Raising a lower bound with dressed operators: 4 electrons in 4 orbitals of cytosine with its C6–O bond stretched to 1.40 Å

Cytosine (C₄H₅N₃O, SMILES Nc1cc[nH]c(=O)n1, with its heavy atoms numbered from the left), with its C6–O bond stretched from 1.21 to 1.40 Å. Bond lengths in Å: C6–N8 1.35; C2–N8 1.31. We keep 4 electrons in 4 localized RHF/6-31G orbitals, and freeze the other 54. Filled in the mean field: 1 = σ(C2–N8), 2 = π(C2–N8–C6). Empty: 3 = π*(C2–N8), 4 = σ*(C2–N8).

Let a_p and b_p remove an up and a down electron from orbital p, and E_pq = a_p†a_q + b_p†b_q. Then H = Σ h_pq E_pq + ½ Σ (pq|rs) (E_pq E_rs − δ_qr E_ps) is defined by these rounded integrals, with h_pq = h_qp and (pq|rs) = (qp|rs) = (rs|pq). Any others are set to zero. That can drop small repulsion integrals. With that and the rounding, this H is only a model of the active space. Energies are in millihartree.
h11 = −2835, h22 = −1977, h33 = −1413, h44 = −1472, h14 = 181, h23 = 115
(11|11) = 804, (11|22) = 523, (11|33) = 497, (11|44) = 727, (22|22) = 493, (22|33) = 394, (22|44) = 507, (33|33) = 490, (33|44) = 507, (44|44) = 714
(12|12) = 53, (13|13) = 23, (14|14) = 169, (23|23) = 86, (24|24) = 24, (34|34) = 36
(11|14) = −43, (11|23) = −18, (22|14) = −75, (22|23) = −73, (33|14) = 47, (33|23) = 44, (44|14) = −36, (44|23) = −17
(12|13) = 6, (12|24) = −13, (12|34) = 36, (13|24) = 19, (13|34) = 16, (14|23) = 92

E₀ is the lowest energy of this finite-basis H for N↑ = 2 up and N↓ = 2 down electrons. Write u_p = a_p†a_p and d_p = b_p†b_p for the occupations. ⟨H⟩ is linear in the moments, the expectation values of normal-ordered products, which make up the reduced density matrices (RDMs). As H is real, we can take the state to be real, so that a product and its adjoint have the same moment. We also average every state over exchanging up and down, so that ⟨d1⟩ = ⟨u1⟩ and so on. Minimizing ⟨H⟩ over all values of the moments that meet a chosen set of necessary conditions is a semidefinite program, and gives a lower bound (the variational 2-RDM method, or bootstrap).

The N-representability conditions that we impose are:
- Sum rules: ⟨(N↑ − 2)X⟩ = ⟨(N↓ − 2)X⟩ = 0, where X is 1, a_p†a_q or b_p†b_q.
- Box bounds: a product of occupations has a moment between 0 and 1, and any other moment is within ±0.5.
- ⟨A†A⟩ ≥ 0 for each single operator A that is a product of one or two creators or annihilators.
- The square O†O has ⟨O†O⟩ ≥ 0 for every real combination O of the operators in a chosen basis, so that their moment matrix ⟨A†B⟩ is positive semidefinite. It has a block for each way of changing N↑ and N↓, up to exchanging them: a†a (with b†b and 1), a†b, aa, ba, a†a†, a†b†, a and a†. Complete blocks give the P (pair), Q (hole pair) and G (particle–hole) conditions.

This H is small enough to diagonalize, so we do that first. To make a trial state, we take the main kets of the exact lowest state, and optimize and round their amplitudes. This trial state, which we don't normalize, gives an upper bound. In its kets, pq creates the singlet pair a_p†b_q† + a_q†b_p†, and pp creates a_p†b_p†.
ψ = 500|11 22⟩ − 39|11 33⟩ − 30|22 44⟩ − 16|14 23⟩ + 15|11 23⟩ + 7|12 34⟩ − 6|11 44⟩ − 5|22 33⟩ + 4|14 33⟩ + 4|33 44⟩
Its energy is U ≈ −6371.808, and its correlation energy, counted from its first ket, is 31. The orbitals hold 1.99, 1.98, 0.02 and 0.01 electrons. By the gap we mean U minus the lower bound, and by a gain or loss a rise or fall of the lower bound. We also solve with complete blocks beforehand, and use that bound and E₀ to judge our progress and decide when to stop.

We start with the operators that come nearest to annihilating ψ, those whose ⟨A†A⟩ in ψ is under 0.1 times its average over all states with this number and spin:
Block a†a: all but the constant, u1, u2, a3†a1, a3†a2, a4†a1, a4†a2, d1, d2, b3†b1, b3†b2, b4†b1 and b4†b2
Block a†b: all but a3†b1, a3†b2, a4†b1 and a4†b2
Block aa: all but a2a1
Block ba: all but b1a1, b2a1, b1a2 and b2a2
Block a†a†: all but a3†a4†
Block a†b†: all but a3†b3†, a3†b4†, a4†b3† and a4†b4†
Block a: a3, a4
Block a†: a1†, a2†
The bound is then −7013.

The solver's cost grows with the size of the moment matrix, so here we add dressed operators: fixed combinations of up to 5 terms, each of which takes only one row. To find candidates, we take the matrix that each block would have if it were complete, as 1 − θ times its value at the minimizer plus θ times its value in ψ. We search it for small submatrices with a negative eigenvalue, and round the lowest eigenvectors of the most promising. There are three ways to use each: imposing only its own square, adding it to the basis as one operator, so that it can mix with the others in its block, and adding each of its terms separately. Each way includes the one before. At each step we try each candidate as one operator, and keep the one that gains most. Afterwards we compare the three ways for the winner and a random sample of the others. Choices are made before rounding, and ties or very near ties are broken arbitrarily. Gains, losses and computed bounds follow from the rounded gaps, so a very small gain or loss shows as zero. Moments, matrix entries, weights and other diagnostics are each rounded from unrounded values, so they can disagree in the last digits, or show as zero when small. Numbers are computed in floating point unless they are called proved. Proved bounds are rounded outwards, and the windows between them come from the printed numbers, as do percentages. By the minimizer we mean the optimal moments, taken near their analytic centre if they aren't unique.

The dual solution is a certificate: it writes ⟨H⟩ as the bound plus nonnegative terms, such as weighted squares. A term's slack is its value in ψ, so the slacks add up to the gap and show where the bound, or ψ, falls short. In a tight certificate, an operator's square can therefore have a large weight only if the operator nearly annihilates ψ. A certificate's split into squares isn't unique, so squares that we quote in different places can come from different splits.

Step 1. The gap is 641. We try 28 candidates, and show 5.
The off-diagonal moments that lower the minimizer's energy most, relative to ψ, are ⟨a1†a4⟩ = −0.5 (0.00 in ψ; coefficient 724 in ⟨H⟩, counting every term with this moment), ⟨a1†b2†b3a4⟩ = −0.5 (−0.05 in ψ; coefficient 368 in ⟨H⟩), ⟨a1†b1†b4a4⟩ = −0.5 (−0.06 in ψ; coefficient 338 in ⟨H⟩) and ⟨a1†a2†a4a3⟩ = 0.5 (0.03 in ψ; coefficient −292 in ⟨H⟩).
The minimizer has ⟨u2a1†a4⟩ = −0.5 (0.00 in ψ; coefficient −248 in ⟨H⟩), ⟨u1u2⟩ = 1 and ⟨u2u4⟩ = 0. For O = a4a2 − 0.4 a2a1,
⟨O†O⟩ = ⟨u2u4⟩ + 0.16⟨u1u2⟩ + 0.8⟨u2a1†a4⟩ = 0.00 + 0.16 − 0.40 = −0.24, against 0.16 in ψ.
θ | O | ⟨O†O⟩ | in ψ | gain from its square | as one operator | as separate terms
0.7 | b1†b4 + b2†b3 + 0.3 a3†a2 + 0.3 a4†a1 | −1.0 | 0.07 | 301 | 467 | 541
0 | a4a2 − 0.4 a2a1 | −0.24 | 0.16 | 1 | 140 | 140
0.7 | a4a3 − 0.2 a2a1 | −0.16 | 0.028 | 117 | 140 | 140
0.7 | b3a3 + b4a4 + 0.3 b1a1 + 0.3 b2a2 | −1.0 | 0.10 | 79 | 94 | 279
0 | a1†b1† + a2†b2† + 0.6 a3†b3† + 0.6 a4†b4† | −1.7 | 0.54 | 65 | 94 | 279
We keep b1†b4 + b2†b3 + 0.3 a3†a2 + 0.3 a4†a1. Since b2†b3 takes an electron from the nearly empty π*(C2–N8), it nearly annihilates ψ, and its square averages to only 0.010 there.

Step 2. The gap is 173.8. We try 23 candidates, and show 4.
Slack in each block or other part of the certificate, leaving out any that rounds to zero: box bounds 143, a†a 26, a†b 1, ba 2, a†b† 2.
Off the diagonal, the energy is lowered most by ⟨a1†b1†b4a4⟩ = −0.50 (−0.06 in ψ; coefficient 338 in ⟨H⟩), ⟨a2†b2†b3a3⟩ = −0.5 (−0.08 in ψ; coefficient 172 in ⟨H⟩) and ⟨a1†b2†b4a3⟩ = −0.5 (−0.01 in ψ; coefficient 76 in ⟨H⟩).
The minimizer has ⟨a1†b1†b3a3⟩ = −0.5 (−0.01 in ψ; coefficient 46 in ⟨H⟩) and ⟨a2†b2†b4a4⟩ = −0.5 (−0.01 in ψ; coefficient 48 in ⟨H⟩). For A = a1†b1†, B = a2†b2†, C = a3†b3† and D = a4†b4†,
⟨A†A⟩ = 1 − 2⟨u1⟩ + ⟨u1d1⟩ = 0
⟨A†B⟩ = ⟨a1†b1†b2a2⟩ = 0, ⟨B†B⟩ = 1 − 2⟨u2⟩ + ⟨u2d2⟩ = 0.00
⟨A†C⟩ = ⟨a1†b1†b3a3⟩ = −0.5, ⟨B†C⟩ = ⟨a2†b2†b3a3⟩ = −0.5, ⟨C†C⟩ = 1 − 2⟨u3⟩ + ⟨u3d3⟩ = 0.98
⟨A†D⟩ = ⟨a1†b1†b4a4⟩ = −0.50, ⟨B†D⟩ = ⟨a2†b2†b4a4⟩ = −0.5, ⟨C†D⟩ = ⟨a3†b3†b4a4⟩ = 0.00, ⟨D†D⟩ = 1 − 2⟨u4⟩ + ⟨u4d4⟩ = 0.98
So O = A + B + 0.6C + 0.6D has ⟨O†O⟩ = −1.7, against 0.54 in ψ.
θ | O | ⟨O†O⟩ | in ψ | gain from its square | as one operator | as separate terms
0 | a1†a3 + a2†a4 + 0.6 b3†b1 + 0.6 b4†b2 | −1.7 | 0.65 | 53.7 | 86.4 | 95.2
0 | a1†b4 + a2†b3 − 0.7 a3†b2 | −0.92 | 0.37 | 49.9 | 94.9 | 94.9
0.7 | b3a3 + 0.8 b4a4 + 0.3 b2a2 | −0.45 | 0.048 | 45.1 | 81.7 | 81.7
0 | a1†b1† + a2†b2† + 0.6 a3†b3† + 0.6 a4†b4† | −1.7 | 0.54 | 65.7 | 89.1 | 110.8
We keep a1†b4 + a2†b3 − 0.7 a3†b2. Since a2†b3 takes an electron from the nearly empty π*(C2–N8), it nearly annihilates ψ, and its square averages to only 0.0064 there.

Step 3. The gap is 78.9. We try 22 candidates, and show 5.
Terms with most slack, taking at most one from each block: the square of b1†b4 + 0.51 a1†a4 + 0.39 a2†a3 + 0.26 d3 + … with weight 1053 has 24; 48(0.5 + ⟨a2†b2†b4a4⟩) has 23; 46(0.5 + ⟨a1†b1†b3a3⟩) has 23.
The minimizer has ⟨a2†b2†b4a4⟩ = −0.5 (−0.01 in ψ; coefficient 48 in ⟨H⟩), ⟨u2⟩ = 0.98, ⟨u4⟩ = 0.01 and ⟨u2d4⟩ = 0.01. For O = a2†b4 − 0.4 a4†b2,
⟨O†O⟩ = [⟨u4⟩ − ⟨u2d4⟩] + 0.16[⟨u2⟩ − ⟨u2d4⟩] + 0.8⟨a2†b2†b4a4⟩ = 0.00 + 0.16 − 0.40 = −0.24, against 0.15 in ψ.
θ | O | ⟨O†O⟩ | in ψ | gain from its square | as one operator | as separate terms
0 | a2†a4 − b1†b3 − 0.5 a3†a1 + 0.5 b4†b2 | −0.80 | 0.41 | 35.7 | 53.1 | 55.6
0.7 | b2†b4 + 0.2 a4†a2 − 0.1 b3†b1 | −0.18 | 0.040 | 21.1 | 54.0 | 55.6
0 | b2†b4 + 0.4 a4†a2 | −0.24 | 0.15 | 14.4 | 31.9 | 31.9
0 | a2†b4 − 0.4 a4†b2 | −0.24 | 0.15 | 14.6 | 22.4 | 22.4
0 | a4a3 − 0.1 a2a1 | −0.016 | 0.0047 | 7.7 | 8.1 | 8.1
We keep b2†b4 + 0.2 a4†a2 − 0.1 b3†b1.

If a square averages to −v at the minimizer, forcing it up to zero should raise the bound by about kv²/2, where k is its stiffness. A new operator often gains more than that, since it allows other squares too. One extra solve gives the stiffness of every square: 1/k = gᵀ(∇²Φ)⁻¹g, where g is the gradient of that average with respect to the independent moments, and Φ = −μ Σ log det is the interior-point solver's barrier, summed over the blocks and scalar inequalities, at the central path's point with μ = gap/200. These estimates can be a poor guide, so we leave them out at steps where box bounds account for much of the gap, and out of a step's table if that has an estimate far above the gap.

Step 4. The gap is 24.86. We try 17 candidates, and show 5.
The minimizer has ⟨a1†b1†b4a4⟩ = −0.21 (−0.06 in ψ; coefficient 338 in ⟨H⟩) and ⟨a1†a2†a4a3⟩ = 0.13 (0.03 in ψ; coefficient −292 in ⟨H⟩). For A = b1†b4, B = a2†a3, C = a4†a1 and D = b3†b2,
⟨A†A⟩ = ⟨u4⟩ − ⟨u1u4⟩ = 0.013
⟨A†B⟩ = ⟨a1†b3†b2a4⟩ = 0.010, ⟨B†B⟩ = ⟨u3⟩ − ⟨u2u3⟩ = 0.02
⟨A†C⟩ = ⟨a1†b1†b4a4⟩ = −0.21, ⟨B†C⟩ = −⟨a1†a2†a4a3⟩ = −0.13, ⟨C†C⟩ = ⟨u1⟩ − ⟨u1u4⟩ = 0.99
⟨A†D⟩ = −⟨a1†a2†a4a3⟩ = −0.13, ⟨B†D⟩ = ⟨a2†b2†b3a3⟩ = −0.12, ⟨C†D⟩ = ⟨a1†b3†b2a4⟩ = 0.01, ⟨D†D⟩ = ⟨u2⟩ − ⟨u2u3⟩ = 0.98
So O = A + 0.6B + 0.3C + 0.2D has ⟨O†O⟩ = −0.092, against 0.067 in ψ.
θ | O | ⟨O†O⟩ | in ψ | k | kv²/2 | gain from its square | as one operator | as separate terms
0 | b1†b4 + 0.6 a2†a3 + 0.3 a4†a1 + 0.2 b3†b2 | −0.092 | 0.067 | 1100 | 4.7 | 4.83 | 13.56 | 15.26
0.7 | b1†b4 + 0.6 a2†a3 − 0.3 a1†a4 + 0.1 a4†a1 + 0.1 b3†b2 | −0.055 | 0.0036 | 7400 | 11 | 10.42 | 15.16 | 15.26
0.7 | b4a4 + 0.1 b1a1 | −0.032 | 0.0017 | 8300 | 4.2 | 6.42 | 7.88 | 7.88
0 | a1†a2† − 0.1 a3†a4† | −0.0073 | 0.0047 | 47000 | 1.3 | 1.49 | 1.55 | 1.55
0.7 | a1†a2† − 0.06 a3†a4† | −0.0035 | 0.00090 | 75000 | 0.46 | 0.61 | 1.55 | 1.55
We keep b1†b4 + 0.6 a2†a3 − 0.3 a1†a4 + 0.1 a4†a1 + 0.1 b3†b2. To see why a2†a3 and b3†b2 go together, note that a2†a3|11 33⟩ = b3†b2|11 22⟩. These kets have amplitudes −39 and 500 in ψ, so they cancel in a2†a3 + 0.078 b3†b2. Its square averages to 0.0041 in ψ, against 0.010 for a2†a3 alone.

Step 5. The gap is 9.70. We try 17 candidates, and show 5.
Slack by part: a†a 6.2, a†b 2.5, ba 0.4, a†b† 0.6.
Terms with most slack: the square of b1†b4 + 0.37 b2†b3 + 0.14 a2†a3 + 0.11 a4†a1 + … with weight 1502 has 3.0; the square of a2†b3 + 0.49 a1†b4 − 0.16 a4†b4 − 0.14 a3†b2 + … with weight 262 has 1.3.
Off the diagonal, the energy is lowered most by ⟨d2a1†a4⟩ = 0.027 (−0.001 in ψ; coefficient −300 in ⟨H⟩), ⟨u2a1†a4⟩ = 0.024 (−0.001 in ψ; coefficient −248 in ⟨H⟩) and ⟨a2†b2†b3a3⟩ = −0.105 (−0.077 in ψ; coefficient 172 in ⟨H⟩).
The minimizer has ⟨a2†b2†b3a3⟩ = −0.105 (−0.077 in ψ; coefficient 172 in ⟨H⟩), ⟨u2d2⟩ = 0.98 and ⟨u3d3⟩ = 0.0049. For O = b3a3 + 0.1 b2a2,
⟨O†O⟩ = ⟨u3d3⟩ + 0.01⟨u2d2⟩ + 0.2⟨a2†b2†b3a3⟩ = 0.0049 + 0.0098 − 0.0210 = −0.0063, against 0.00070 in ψ.
θ | O | ⟨O†O⟩ | in ψ | k | kv²/2 | gain from its square | as one operator | as separate terms
0.7 | u2 + u3 − d1 − d4 | −0.025 | 0.0010 | 4400 | 1.4 | 1.39 | 1.56 | 3.22
0.7 | a1†b3 + 0.6 a2†b4 − 0.06 a3†b1 − 0.06 a4†b2 | −0.010 | 0.0007 | 18000 | 0.90 | 1.08 | 1.41 | 1.73
0 | b3a3 + 0.1 b2a2 | −0.0063 | 0.00070 | 51000 | 1.0 | 0.86 | 0.93 | 0.93
0.7 | a1†b1† + 0.8 a2†b2† + 0.1 a3†b3† + 0.1 a4†b4† | −0.025 | 0.0018 | 1700 | 0.53 | 0.33 | 0.56 | 0.80
0.7 | a1†b1† + 0.06 a4†b4† + 0.03 a3†b3† | −0.0086 | 0.00041 | 16000 | 0.59 | 0.35 | 0.53 | 0.80
We keep u2 + u3 − d1 − d4. Note that u2|11 22⟩ = d1|11 22⟩. So this ket of ψ is annihilated by u2 − d1. Its square averages to 0.013 in ψ, against 1.0 for u2 alone.

Step 6. The gap is 8.14. We try 22 candidates, and show 5.
θ | O | ⟨O†O⟩ | in ψ | k | kv²/2 | gain from its square | as one operator | as separate terms
0.7 | a2†a4 − 0.9 b2†b4 + 0.4 b1†b3 − 0.06 a3†a1 + 0.06 b3†b1 | −0.010 | 0.0009 | 7900 | 0.40 | 0.35 | 1.11 | 1.20
0 | a2†a3 − 0.1 u2 + 0.1 b3†b2 + 0.1 b4†b1 + 0.07 a4†a1 | −0.0083 | 0.010 | 11000 | 0.38 | 0.27 | 2.46 | 2.56
0.7 | a1†b3 − 0.05 a4†b2 | −0.0025 | 0.00023 | 65000 | 0.20 | 0.19 | 0.25 | 0.25
0.7 | a4a3 − 0.04 a2a1 | −0.0012 | 0.00019 | 85000 | 0.06 | 0.05 | 0.09 | 0.09
0.7 | a1†b2† + a2†b1† + 0.07 a3†b4† + 0.07 a4†b3† | −0.0080 | 0.00042 | 6900 | 0.22 | 0.31 | 0.39 | 0.40
We keep a2†a3 − 0.1 u2 + 0.1 b3†b2 + 0.1 b4†b1 + 0.07 a4†a1.

Step 7. The gap is 5.68. We try 17 candidates, and show 5.
Slack by part: a†a 3.6, a†b 1.5, ba 0.6.
Terms with most slack: the square of a1†a3 + 0.58 a1†a2 + 0.57 a3†a4 − 0.57 b2†b4 + … with weight 409 has 1.9; the square of a2†b3 + 0.59 a1†b4 + 0.26 a2†b2 + 0.12 a3†b3 + … with weight 281 has 1.1.
The minimizer has ⟨a1†b1†b3a3⟩ = −0.096 (−0.01 in ψ; coefficient 46 in ⟨H⟩), ⟨u1d1⟩ = 0.98, ⟨u2d2⟩ = 0.99, ⟨u3d3⟩ = 0.009, ⟨u4d4⟩ = 0.002, ⟨a1†b1†b2a2⟩ = 0.00, ⟨a1†b1†b4a4⟩ = −0.078, ⟨a2†b2†b3a3⟩ = −0.10, ⟨a2†b2†b4a4⟩ = −0.05 and ⟨a3†b3†b4a4⟩ = 0.002. For O = b3a3 + 0.8 b4a4 + 0.2 b1a1 + 0.1 b2a2,
⟨O†O⟩ = ⟨u3d3⟩ + 0.64⟨u4d4⟩ + 0.04⟨u1d1⟩ + 0.01⟨u2d2⟩ + 1.6⟨a3†b3†b4a4⟩ + 0.4⟨a1†b1†b3a3⟩ + 0.2⟨a2†b2†b3a3⟩ + 0.32⟨a1†b1†b4a4⟩ + 0.16⟨a2†b2†b4a4⟩ + 0.04⟨a1†b1†b2a2⟩ = 0.059 (diagonal) − 0.088 (cross terms) = −0.029, against 0.020 in ψ.
θ | O | ⟨O†O⟩ | in ψ | k | kv²/2 | gain from its square | as one operator | as separate terms
0 | a1†a3 + 0.6 a2†a4 + 0.1 b3†b1 + 0.1 b4†b2 | −0.012 | 0.014 | 4400 | 0.32 | 0.40 | 1.93 | 1.96
0.7 | a1†a3 + 0.9 b1†b3 + 0.8 a2†a4 + 0.05 b3†b1 | −0.0077 | 0.0018 | 24000 | 0.71 | 0.76 | 1.46 | 1.46
0 | a1†b3 − 0.1 a3†b1 | −0.0076 | 0.010 | 6000 | 0.17 | 0.24 | 0.53 | 0.53
0 | b3a3 + 0.8 b4a4 + 0.2 b1a1 + 0.1 b2a2 | −0.029 | 0.020 | 640 | 0.27 | 0.35 | 0.78 | 1.02
0.7 | a1†b1† + 0.7 a2†b2† + 0.1 a3†b3† + 0.1 a4†b4† | −0.029 | 0.0023 | 1900 | 0.80 | 0.91 | 1.02 | 1.09
We keep a1†a3 + 0.6 a2†a4 + 0.1 b3†b1 + 0.1 b4†b2.

Step 8. The gap is 3.75. We try 12 candidates, and show 5.
Terms with most slack: the square of b1†b4 + 0.37 b2†b3 + 0.13 a2†a3 + 0.1 a4†a1 + … with weight 1735 has 1.1; the square of a2†b3 + 0.21 a2†b2 − 0.2 a3†b3 + 0.14 a1†b4 + … with weight 361 has 0.42.
The minimizer has ⟨u1d1⟩ = 0.986 (0.990 in ψ). For A = a1†b1† and B = a4†b4†,
⟨A†A⟩ = 1 − 2⟨u1⟩ + ⟨u1d1⟩ = 0.0002
⟨A†B⟩ = ⟨a1†b1†b4a4⟩ = −0.061, ⟨B†B⟩ = 1 − 2⟨u4⟩ + ⟨u4d4⟩ = 0.99
So O = A + 0.06B has ⟨O†O⟩ = −0.0036, against 0.00012 in ψ.
θ | O | ⟨O†O⟩ | in ψ | k | kv²/2 | gain from its square | as one operator | as separate terms
0 | a1†a4 + 0.4 b1†b4 + 0.06 a3†a2 + 0.06 b3†b2 + 0.06 b4†b1 | −0.00053 | 0.0010 | 150000 | 0.02 | 0.01 | 0.70 | 0.75
0 | b4a4 + 0.6 b3a3 + 0.1 b1a1 + 0.1 b2a2 | −0.0093 | 0.0029 | 5400 | 0.23 | 0.20 | 0.30 | 0.37
0.7 | b4a4 + 0.6 b3a3 + 0.07 b1a1 + 0.07 b2a2 | −0.0090 | 0.00020 | 8900 | 0.36 | 0.27 | 0.30 | 0.37
0.7 | b4a4 + 0.06 b1a1 + 0.02 b2a2 | −0.0045 | 0.00008 | 29000 | 0.29 | 0.16 | 0.18 | 0.37
0 | a1†b1† + 0.06 a4†b4† | −0.0036 | 0.00012 | 58000 | 0.38 | 0.24 | 0.27 | 0.27
We keep a1†a4 + 0.4 b1†b4 + 0.06 a3†a2 + 0.06 b3†b2 + 0.06 b4†b1. Note that a1†a4|22 44⟩ = b4†b1|11 22⟩. These kets have amplitudes −30 and 500 in ψ, so they cancel in a1†a4 + 0.06 b4†b1. Its square averages to 0.0032 in ψ, against 0.0067 for a1†a4 alone.

Step 9. The gap is 3.05. We try 11 candidates, and show 5.
The minimizer has ⟨a1†b1†b3a3⟩ = −0.05 (−0.01 in ψ; coefficient 46 in ⟨H⟩) and ⟨u1d1⟩ = 0.985 (0.990 in ψ). For A = a1†b1†, B = a2†b2†, C = a3†b3† and D = a4†b4†,
⟨A†A⟩ = 1 − 2⟨u1⟩ + ⟨u1d1⟩ = 0.000
⟨A†B⟩ = ⟨a1†b1†b2a2⟩ = 0.001, ⟨B†B⟩ = 1 − 2⟨u2⟩ + ⟨u2d2⟩ = 0.009
⟨A†C⟩ = ⟨a1†b1†b3a3⟩ = −0.048, ⟨B†C⟩ = ⟨a2†b2†b3a3⟩ = −0.09, ⟨C†C⟩ = 1 − 2⟨u3⟩ + ⟨u3d3⟩ = 0.99
⟨A†D⟩ = ⟨a1†b1†b4a4⟩ = −0.076, ⟨B†D⟩ = ⟨a2†b2†b4a4⟩ = −0.05, ⟨C†D⟩ = ⟨a3†b3†b4a4⟩ = 0.00, ⟨D†D⟩ = 1 − 2⟨u4⟩ + ⟨u4d4⟩ = 0.98
So O = A + 0.7B + 0.1C + 0.1D has ⟨O†O⟩ = −0.019, against 0.0023 in ψ.
θ | O | ⟨O†O⟩ | in ψ | k | kv²/2 | gain from its square | as one operator | as separate terms
0.7 | a1†b4 − 0.07 a4†b1 | −0.0055 | 0.00031 | 62000 | 0.94 | 0.41 | 0.50 | 0.50
0 | a1†b1† + 0.1 a4†b4† | −0.0052 | 0.0017 | 48000 | 0.65 | 0.35 | 0.57 | 0.57
0 | a1†b1† + 0.7 a2†b2† + 0.1 a3†b3† + 0.1 a4†b4† | −0.019 | 0.0023 | 5800 | 1.0 | 0.76 | 0.90 | 0.90
0 | a1†b1† + 0.1 a4†b4† + 0.05 a3†b3† | −0.0074 | 0.0032 | 23000 | 0.63 | 0.41 | 0.87 | 0.90
0.7 | a1†b1† + 0.07 a4†b4† + 0.02 a3†b3† | −0.0071 | 0.00021 | 47000 | 1.2 | 0.55 | 0.79 | 0.90
We keep a1†b1† + 0.7 a2†b2† + 0.1 a3†b3† + 0.1 a4†b4†. Note that a1†b1†|22 44⟩ = a4†b4†|11 22⟩. These kets have amplitudes −30 and 500 in ψ, so they cancel in a1†b1† + 0.06 a4†b4†. Its square averages to 0.00012 in ψ, against 0.0037 for a1†b1† alone.

Step 10. The gap is 2.154. We try 7 candidates, and show 5.
Slack by part: a†a 1.68, a†b 0.38, aa 0.01, ba 0.03, a†a† 0.01, a†b† 0.04.
Terms with most slack: the square of a2†a4 + 0.93 a1†a3 + 0.56 a2†a1 + 0.48 b3†b4 + … with weight 292 has 0.6; the square of a2†b3 + 0.54 a2†b2 + 0.24 a1†b4 + 0.13 a3†b3 + … with weight 294 has 0.35.
The minimizer has ⟨a1†b2†b4a3⟩ = −0.031 (−0.014 in ψ; coefficient 76 in ⟨H⟩) and ⟨a2†b2†b3a3⟩ = −0.088 (−0.077 in ψ; coefficient 172 in ⟨H⟩). For A = a1†b4, B = a2†b3, C = a3†b2 and D = a4†b1,
⟨A†A⟩ = ⟨u4⟩ − ⟨u1d4⟩ = 0.0049
⟨A†B⟩ = −⟨a1†b3†b4a2⟩ = 0.0015, ⟨B†B⟩ = ⟨u3⟩ − ⟨u2d3⟩ = 0.0084
⟨A†C⟩ = −⟨a1†b2†b4a3⟩ = 0.031, ⟨B†C⟩ = −⟨a2†b2†b3a3⟩ = 0.088, ⟨C†C⟩ = ⟨u2⟩ − ⟨u2d3⟩ = 0.99
⟨A†D⟩ = −⟨a1†b1†b4a4⟩ = 0.069, ⟨B†D⟩ = −⟨a1†b2†b4a3⟩ = 0.031, ⟨C†D⟩ = −⟨a1†b3†b4a2⟩ = 0.00, ⟨D†D⟩ = ⟨u1⟩ − ⟨u1d4⟩ = 0.99
So O = A + 0.9B − 0.1C − 0.1D has ⟨O†O⟩ = −0.0072, against 0.0011 in ψ.
θ | O | ⟨O†O⟩ | in ψ | k | kv²/2 | gain from its square | as one operator | as separate terms
0 | a1†b4 + 0.9 a2†b3 − 0.1 a3†b2 − 0.1 a4†b1 | −0.0072 | 0.0011 | 19000 | 0.49 | 0.468 | 0.698 | 0.698
0 | b4a4 + 0.9 b3a3 + 0.1 b1a1 + 0.1 b2a2 | −0.0036 | 0.0014 | 7500 | 0.049 | 0.062 | 0.099 | 0.102
0.7 | b4a4 + 0.8 b3a3 + 0.08 b2a2 + 0.07 b1a1 | −0.0034 | 0.00013 | 11000 | 0.064 | 0.088 | 0.101 | 0.102
0.7 | a1†b2† + a2†b1† + 0.06 a3†b4† + 0.06 a4†b3† | −0.0035 | 0.00023 | 14000 | 0.086 | 0.073 | 0.086 | 0.087
0 | a2†b1† + 0.04 a3†b4† + 0.03 a4†b3† | −0.00079 | 0.00041 | 110000 | 0.034 | 0.025 | 0.087 | 0.087
We keep a1†b4 + 0.9 a2†b3 − 0.1 a3†b2 − 0.1 a4†b1. Note that a1†b4|22 44⟩ = −a4†b1|11 22⟩. These kets have amplitudes −30 and 500 in ψ, so they cancel in a1†b4 − 0.06 a4†b1. Its square averages to 0.00021 in ψ, against 0.0038 for a1†b4 alone.

Step 11. The gap is 1.456. We try 11 candidates, and show 5.
Terms with most slack: the square of a1†a2 + 0.71 a4†a3 + 0.43 b1†b2 + 0.35 b4†b3 + … with weight 350 has 0.49; the square of a1†b1† + 0.88 a2†b2† − 0.1 a2†b3† − 0.1 a3†b2† + … with weight 162 has 0.11.
For A = a1†b2†, B = a2†b1†, C = a3†b4† and D = a4†b3†,
⟨A†A⟩ = 1 − ⟨u1⟩ − ⟨u2⟩ + ⟨u1d2⟩ = 0.00147
⟨A†B⟩ = ⟨a1†b2†b1a2⟩ = 0.00099, ⟨B†B⟩ = 1 − ⟨u1⟩ − ⟨u2⟩ + ⟨u1d2⟩ = 0.00147
⟨A†C⟩ = ⟨a1†b2†b4a3⟩ = −0.010, ⟨B†C⟩ = ⟨a1†b2†b3a4⟩ = −0.043, ⟨C†C⟩ = 1 − ⟨u3⟩ − ⟨u4⟩ + ⟨u3d4⟩ = 0.98
⟨A†D⟩ = ⟨a1†b2†b3a4⟩ = −0.043, ⟨B†D⟩ = ⟨a1†b2†b4a3⟩ = −0.010, ⟨C†D⟩ = ⟨a3†b4†b3a4⟩ = 0.00, ⟨D†D⟩ = 1 − ⟨u3⟩ − ⟨u4⟩ + ⟨u3d4⟩ = 0.98
So O = A − B − 0.03C + 0.03D has ⟨O†O⟩ = −0.0012, against 0.00026 in ψ.
θ | O | ⟨O†O⟩ | in ψ | k | kv²/2 | gain from its square | as one operator | as separate terms
0 | a2†b4 + 0.9 a1†b3 − 0.06 a3†b1 − 0.06 a4†b2 | −0.0022 | 0.00028 | 31000 | 0.075 | 0.055 | 0.069 | 0.069
0.7 | b4a4 + 0.9 b3a3 + 0.1 b2a2 + 0.07 b1a1 | −0.0089 | 0.00042 | 16000 | 0.63 | 0.618 | 0.698 | 0.703
0 | b4a4 + 0.07 b1a1 + 0.03 b2a2 | −0.0012 | 0.00044 | 130000 | 0.094 | 0.088 | 0.572 | 0.703
0 | a1†b2† − a2†b1† − 0.03 a3†b4† + 0.03 a4†b3† | −0.0012 | 0.00026 | 49000 | 0.035 | 0.027 | 0.039 | 0.039
0 | a1†b2† + 0.04 a4†b3† | −0.00037 | 0.00035 | 150000 | 0.010 | 0.011 | 0.035 | 0.035
We keep b4a4 + 0.9 b3a3 + 0.1 b2a2 + 0.07 b1a1.

With 11 dressed operators, the bound is −6372.566 and the gap is 0.758. We stop here, because the gap meets our target of 0.993. We did try 12 more candidates, which would have gained up to 0.037, but we leave them out. The operators' squares alone would leave a gap of 23.54, and their separate terms (15 new operators) would leave 0.726.
For comparison, a greedy search with up to 11 plain operators picks these, with the gap after each: a4†a1 → 250.7; a3†a2 → 100.1; a4†a2 → 44.5; b3†b1 → 20.37; b3†b2 → 8.93; b2a2 → 6.66; b4†b2 → 5.46; u2 → 4.48; a3†b3† → 3.57; b4†b1 → 2.811; a4†b4† → 2.253.

Completing every block, which gives all of P, Q and G, would leave a gap of 0.667. Adding the T1 and T2 conditions as well, ⟨O†O + OO†⟩ ≥ 0 for every cubic O, would leave 0.070.

The sum-of-squares certificate for the conditions that we chose, rounded to rational numbers and verified in exact arithmetic, proves E₀ ≥ −6372.566. These are some of its main squares:
weight | operator | slack
1277 | b1†b4 + 0.36 a1†a4 + 0.18 b2†b3 + 0.07 a3†a2 + … | 0.18
519 | a1†b4 + 0.39 a2†b3 + 0.12 a2†b2 + 0.1 a1†b1 + … | 0.02
189 | b2†b3 + 0.95 a2†a3 + 0.57 b1†b4 + 0.44 a1†a4 + … | 0.10
176 | a4†b4 + 0.97 a1†b1 + 0.53 a2†b2 + 0.52 a3†b3 + … | 0.03
168 | a1†a2 + 0.8 a4†a3 + 0.69 b1†b2 + 0.61 b4†b3 + … | 0.07
154 | b1a4 − b4a1 + 0.54 b2a3 − 0.52 b3a2 + … | 0.03

With the trial state, we have proved −6372.566 ≤ E₀ ≤ −6371.807, a window of 0.759, or 2.4% of ψ's correlation energy. Our earlier diagonalization gave E₀ ≈ −6371.854, so the lower bound is off by 0.712 and the upper by 0.047.